Bottom of the lowest band, from local energies, in a body-centred cubic lattice with space group Ia3̄d

A particle in the infinite continuum has H = −∇² + V, where

V = −3 C₁
C₁ = sin 2x cos y sin z + cyclic

Lengths are in units of a/2π and energies of (2πħ/a)²/2m, for a cube of side a. Reciprocal vectors G = (h, j, l) have integer entries with h + j + l even, and |G|² = h² + j² + l². Bound the least energy E₀, which is measured from V's mean. “+ cyclic” adds the two images, under x → y → z → x, of all the terms before it in its sum.

Bounds are rounded outwards (lower ones down, upper ones up). Percentages come from the printed numbers.

Term by term V ≥ −(3×3) = −9, and subdividing the cell proves V ≥ v = −4.51. To improve on E₀ ≥ −4.51, write H = (∇ + ∇S)†·(∇ + ∇S) + ε, with S real and periodic. Here ε = V + ∇²S − |∇S|² is the local energy of exp(−S). The first term is nonnegative and annihilates exp(−S), so min ε ≤ E₀ ≤ max ε (Barta).

Build S from C₁. Each symmetrized wave C below has −∇²C = tC, so its coefficient in ∇Cᵢ·∇Cⱼ is that in CᵢCⱼ times (tᵢ + tⱼ − t)/2.

wave | t | size at most
C₁ | 6 | 3
C₂ = cos(2x + 2y) + cos(2x − 2y) + cyclic | 8 | 6
C₃ = sin 3x sin 2y cos z − cos 3x sin y sin 2z + cyclic | 14 | 6
C₄ = cos 4x + cos 4y + cos 4z | 16 | 3
C₅ = cos 4x cos 2y − cos 4x cos 2z + cyclic | 20 | 6
C₆ = cos 3x sin 3y sin 2z + cyclic | 22 | 3
C₇ = cos 4x cos 2y cos 2z + cyclic | 24 | 3

C₁² = 3/8 + (1/4) C₁ − (1/16) C₂ + (1/4) C₃ − (1/8) C₄ − (1/8) C₅ − (1/4) C₆ + (1/8) C₇, so |∇C₁|² = 9/4 + (3/4) C₁ − (1/8) C₂ − (1/4) C₃ + (1/4) C₄ + (1/2) C₅ + (5/4) C₆ − (3/4) C₇

For S = s₁C₁, ε has mean −2.25 s₁², and its terms include C₁ times −3 − 6 s₁ − 0.75 s₁².

The coefficient −0.5 would make ∇²S cancel V. Tuned for a term-by-term estimate, S = −0.53 C₁ gives
ε = −0.632025 − 0.030675 C₁ + 0.0351125 C₂ + 0.070225 C₃ − 0.070225 C₄ − 0.14045 C₅ − 0.351125 C₆ + 0.210675 C₇.
The waves add up to at most 3.4629 in size, so E₀ ≥ −4.095.

Tuned for the true minimum, S = −0.43 C₁ gives
ε = −0.416025 − 0.558675 C₁ + 0.0231125 C₂ + 0.046225 C₃ − 0.046225 C₄ − 0.09245 C₅ − 0.231125 C₆ + 0.138675 C₇.
Subdivision proves −1.038 ≤ ε ≤ 0.43 everywhere.

Since min ε is concave in S, it can be maximized numerically, and then proved by subdivision. The listed waves join S in order of their terms' sizes in the last ε above. The shortfall is measured from the upper end of −0.5986 ≤ E₀ ≤ −0.5985, which Ritz's method and a Schur complement give in 687 fully symmetric functions (the ground state is positive, so it has that symmetry).

waves in S | rounded coefficient of C₁ | E₀ ≥ | relative shortfall | time
C₁ | −0.43 | −1.038 | 73% | 1.2 s
+ C₅, C₆ | −0.45 | −0.891 | 49% | 0.5 s
+ C₂, C₃, C₄, C₇ | −0.50 | −0.681 | 14% | 0.6 s
+ 7 more from the previous row's ε | −0.51 | −0.631 | 5.4% | 1.0 s

The dual of the first row minimizes the energy over densities subject only to the uncertainty relation ⟨−∇²⟩ ≥ 9 ⟨C₁⟩²/⟨9/4 + (3/4) C₁ − (1/8) C₂ − (1/4) C₃ + (1/4) C₄ + (1/2) C₅ + (5/4) C₆ − (3/4) C₇⟩. These means are uncertified:

mean of | relaxed density | ground state
C₁ | 0.60 | 0.40
−∇² | 0.77 | 0.60

Second-order perturbation theory gives −3²×(3/8)/6 ≈ −0.5625, which is provably too high, by about 6.0% of |E₀|.